Is the CCSD density matrix that of any state? Pyridazine (C₄H₄N₂) with C3–H3 and C4–H4 at 1.6 Å, (10e, 10o)

The model geometry is planar C2v, with these bond lengths in Å: C1–C2 1.38; C1–C4, C2–C3 1.39; C3–N1, C4–N2 1.32; N1–N2 1.30; C1–H1, C2–H2 1.08; C3–H3, C4–H4 1.08. Angles: C4–C1–C2 117°, H1–C1–C2 122°, H4–C4–C1 122°. From there C3–H3 and C4–H4 are set to 1.6 Å, the pieces moving rigidly. H is the Coulomb Hamiltonian of 10 electrons in the 10 natural orbitals of a ¹A₁ CASSCF/6-31G solution, with 16 inner orbitals (9 a₁, 7 b₂) kept full. This finite model is defined by its integrals in double precision, and its lower bounds say nothing about the continuum.

Orbitals (C2v labels; main atomic weights):
1 (b₁): π(C–C, C–N, N–N); C1/C2 2p 40%, C3/C4 2p 32%
2 (b₂): σ(C3–H3, C4–H4); H3/H4 1s 44%, C3/C4 2p 41%
3 (a₁): σ(C3–H3, C4–H4); H3/H4 1s 49%, C3/C4 2p 36%
4 (a₂): π(C–C, C–N); C3/C4 2p 64%, N 2p 22%
5 (b₁): π(C1–C2, N1–N2); N 2p 56%, C1/C2 2p 44%
6 (a₂): π*(C1–C2, N1–N2); N 2p 57%, C1/C2 2p 41%
7 (b₁): π*(C–C, C–N); C3/C4 2p 68%, C1/C2 2p 16%
8 (b₂): σ*(C3–H3, C4–H4); H3/H4 1s 55%, C3/C4 2p 30%
9 (a₁): σ*(C3–H3, C4–H4); H3/H4 1s 50%, C3/C4 2p 30%
10 (a₂): π*(C–C, C–N, N–N); C1/C2 2p 45%, C3/C4 2p 33%

The determinant Φ with occupations |2222200000⟩ lies at −262.3429 hartree. E is H's lowest singlet eigenvalue, in millihartree (mEh) from there, and −E will be called the correlation energy. Which positivity conditions do the CCSD moments break, and does that take the CCSD energy below E?

Energy bounds are rounded outwards (lower ones down, upper ones up), and the Hartree–Fock, MP2, CCSD and CCSD(T) energies towards E. The bounds' gaps, and the percentages that follow, come from the printed numbers.

⟨H⟩ is linear in the one- and two-electron density matrices (the moments), so its minimum under conditions that every state obeys is a lower bound, here certified in interval arithmetic. The minimizing moments are called the optimum. With annihilators a, occupations n = a†a and their total N, ⟨B†B⟩ ≥ 0 for any linear combination B of monomials aa (D), a†a† (Q) or a†a (G). For aaa (T1) or a†aa (T2), the three-electron terms cancel in ⟨B†B + BB†⟩ ≥ 0. The moments are spin-invariant, and obey the sum rules ⟨X(N − 10)⟩ = ⟨XS_z⟩ = 0 for X = 1 or a†a.

Full CI (4,936 ¹A₁ functions) gives a state Ψ with the leading weights |2222200000⟩ 0.795, |2112200110⟩ 0.033, |2221111000⟩ 0.032, |2222020000⟩ 0.023, |2220202000⟩ 0.019, |1222110001⟩ 0.014. Ψ proves E ≤ −169.744 and is numerically exact, so a lower bound's gap to that is its own slack. MP2, CCSD (iterated from the CISD amplitudes) and CCSD(T) are floating-point values for the same H, on the restricted Hartree–Fock solution that Φ relaxes to. Its HOMO–LUMO gap is 0.52 hartree. In mEh from Φ, it lies at −0.102, MP2 at −100.899, CCSD at −168.353 and CCSD(T) at −169.758.

The CCSD moments are symmetrized matrix elements between its left (Λ) and right states. They obey the sum rules and give its energy, but since the two states differ, squares need not be positive. Like the optima, they are uncertified. In this selection, n with no arrow counts both spins, and S is an orbital's spin.
rounded mean of | Ψ | CCSD | DQG+T1+T2 | DQG
n₁ | 1.952 | 1.953 | 1.951 | 1.939
n₂ | 1.916 | 1.916 | 1.915 | 1.910
n₃ | 1.913 | 1.913 | 1.912 | 1.904
n₄ | 1.887 | 1.888 | 1.883 | 1.873
n₅ | 1.887 | 1.886 | 1.884 | 1.873
n₆ | 0.119 | 0.118 | 0.122 | 0.128
n₇ | 0.111 | 0.110 | 0.114 | 0.127
n₈ | 0.088 | 0.087 | 0.089 | 0.097
n₉ | 0.083 | 0.083 | 0.084 | 0.089
n₁₀ | 0.045 | 0.045 | 0.046 | 0.060
a†₆↑a†₆↓a₅↓a₅↑ | −0.159 | −0.164 | −0.159 | −0.154
a†₇↑a†₇↓a₄↓a₄↑ | −0.143 | −0.148 | −0.143 | −0.131
a†₈↑a†₈↓a₃↓a₃↑ | −0.102 | −0.102 | −0.102 | −0.113
S₂·S₃ | −0.028 | −0.030 | −0.028 | −0.023
S₈·S₉ | −0.028 | −0.029 | −0.028 | −0.024

An eigenvalue is the least value of a condition's mean square over B with coefficients of norm 1. For the CCSD moments:
condition | eigenvalue | its operator B
D | −0.00099 | 0.82 a₇↓a₇↑ − 0.52 a₆↓a₆↑ + 0.11 a₄↓a₄↑ − 0.10 a₈↓a₈↑ − 0.10 a₉↓a₉↑ + …
Q | −0.00098 | 0.73 a†₅↑a†₅↓ − 0.66 a†₄↑a†₄↓ + 0.10 a†₆↑a†₆↓ + …
G | −0.00093 | 0.56 a†₄↑a₇↑ + 0.56 a†₄↓a₇↓ − 0.29 a†₂↑a₉↑ − 0.29 a†₂↓a₉↓ − 0.28 a†₃↑a₈↑ + …
T1 | above −10⁻⁵ | –
T2 | −0.0011 | 0.40 n₆↑a₅↑ + 0.39 n₆↓a₅↑ + 0.28 a†₇↓a₆↓a₄↑ + 0.25 n₇↑a₅↑ − 0.24 a†₅↓a₆↓a₆↑ + …

CCSD violates D, for example on orbitals 4 [π(C–C, C–N)], 7 [π*(C–C, C–N)] and 10 [π*(C–C, C–N, N–N)]. Take B₁ = a₄↓a₄↑, B₂ = a₇↓a₇↑ and B₃ = a₁₀↓a₁₀↑.
rounded mean of | Ψ | CCSD
B₁†B₁ = n₄↑n₄↓ | 0.91381 | 0.91399
B₂†B₂ = n₇↑n₇↓ | 0.02570 | 0.02534
B₃†B₃ = n₁₀↑n₁₀↓ | 0.00568 | 0.00501
B₁†B₂ = a†₄↑a†₄↓a₇↓a₇↑ | −0.14308 | −0.14847
B₁†B₃ = a†₄↑a†₄↓a₁₀↓a₁₀↑ | −0.03344 | −0.02965
B₂†B₃ = a†₇↑a†₇↓a₁₀↓a₁₀↑ | 0.00768 | 0.00755
For B = B₁ + 7B₂ − 4B₃, the last column gives ⟨B†B⟩ = 0.91399 + 49×0.02534 + 16×0.00501 − 14×0.14847 + 8×0.02965 − 56×0.00755 = −0.02837, against 0.09831 in Ψ.

CCSD violates Q, for example on orbitals 1 [π(C–C, C–N, N–N)], 5 [π(C1–C2, N1–N2)] and 6 [π*(C1–C2, N1–N2)]. Take B₁ = a†₆↑a†₆↓, B₂ = a†₅↑a†₅↓ and B₃ = a†₁↑a†₁↓.
rounded mean of | Ψ | CCSD
B₁†B₁ = (1−n₆↑)(1−n₆↓) = 1 − n₆↑ − n₆↓ + n₆↑n₆↓ | 0.9139 | 0.9137
B₂†B₂ = (1−n₅↑)(1−n₅↓) = 1 − n₅↑ − n₅↓ + n₅↑n₅↓ | 0.0303 | 0.0302
B₃†B₃ = (1−n₁↑)(1−n₁↓) = 1 − n₁↑ − n₁↓ + n₁↑n₁↓ | 0.0067 | 0.0058
B₁†B₂ = a₆↓a₆↑a†₅↑a†₅↓ = a†₅↑a†₅↓a₆↓a₆↑ | −0.1586 | −0.1638
B₁†B₃ = a₆↓a₆↑a†₁↑a†₁↓ = a†₁↑a†₁↓a₆↓a₆↑ | −0.0439 | −0.0395
B₂†B₃ = a₅↓a₅↑a†₁↑a†₁↓ = a†₁↑a†₁↓a₅↓a₅↑ | 0.0100 | 0.0097
For B = B₁ + 6B₂ − 3B₃, the last column gives ⟨B†B⟩ = 0.9137 + 36×0.0302 + 9×0.0058 − 12×0.1638 + 6×0.0395 − 36×0.0097 = −0.0247, against 0.0652 in Ψ.

CCSD violates G, for example on orbitals 4 [π(C–C, C–N)], 5 [π(C1–C2, N1–N2)], 6 [π*(C1–C2, N1–N2)] and 7 [π*(C–C, C–N)]. Take B₁ = a†₇↑a₅↓, B₂ = a†₆↑a₄↓ and B₃ = a†₅↑a₇↓.
rounded mean of | Ψ | CCSD
B₁†B₁ = n₅↓(1−n₇↑) = n₅↓ − n₅↓n₇↑ | 0.89226 | 0.88977
B₂†B₂ = n₄↓(1−n₆↑) = n₄↓ − n₄↓n₆↑ | 0.89022 | 0.88799
B₃†B₃ = (1−n₅↑)n₇↓ = n₇↓ − n₅↑n₇↓ | 0.00436 | 0.00184
B₁†B₂ = a†₅↓a₇↑a†₆↑a₄↓ = −a†₅↓a†₆↑a₇↑a₄↓ | 0.00218 | 0.00240
B₁†B₃ = a†₅↓a₇↑a†₅↑a₇↓ = −a†₅↑a†₅↓a₇↓a₇↑ | 0.02625 | 0.02677
B₂†B₃ = a†₄↓a₆↑a†₅↑a₇↓ = a†₄↓a†₅↑a₇↓a₆↑ | 0.02892 | 0.03221
For B = B₁ + B₂ − 27B₃, the last column gives ⟨B†B⟩ = 0.88977 + 0.88799 + 729×0.00184 + 2×0.00240 − 54×0.02677 − 54×0.03221 = −0.06100, against 1.98610 in Ψ.

The lower bounds L are:
conditions | L | gap over −E | seconds
DQ | −2749.595 | 1520% | 0.3
DQG | −195.553 | 15% | 0.4
DQG+T1 | −179.213 | 5.6% | 1.3
DQG+T1+T2 | −171.120 | 0.81% | 9.6
Each comes with an identity ⟨H⟩ − L = a sum of squares, which holds for any moments that obey the sum rules. Split by condition, the certificates found give, in mEh:
certificate | moments | D | Q | G | T1 | T2 | rounding | ⟨H⟩ − L
DQ | Ψ | 1282.159 | 1297.691 | – | – | – | 0.001 | 2579.851
DQ | CCSD | 1283.656 | 1297.586 | – | – | – | 0.000 | 2581.242
DQG | Ψ | 3.910 | 3.517 | 18.382 | – | – | 0.000 | 25.809
DQG | CCSD | 3.598 | 3.276 | 20.326 | – | – | 0.000 | 27.200
DQG+T1 | Ψ | 0.533 | 0.120 | 4.277 | 4.539 | – | 0.000 | 9.469
DQG+T1 | CCSD | 0.376 | 0.068 | 5.524 | 4.892 | – | 0.000 | 10.860
DQG+T1+T2 | Ψ | 0.060 | 0.073 | 0.363 | 0.027 | 0.852 | 0.001 | 1.376
DQG+T1+T2 | CCSD | −0.038 | −0.048 | 0.803 | 0.022 | 2.028 | 0.000 | 2.767

CCSD is at least 1.391 mEh above E (about 0.82% of −E), although no state has its moments. CCSD(T) lies within the last pair of printed bounds, which do not say on which side of E it is. MP2 is at least 68.845 mEh above E (about 41% of −E).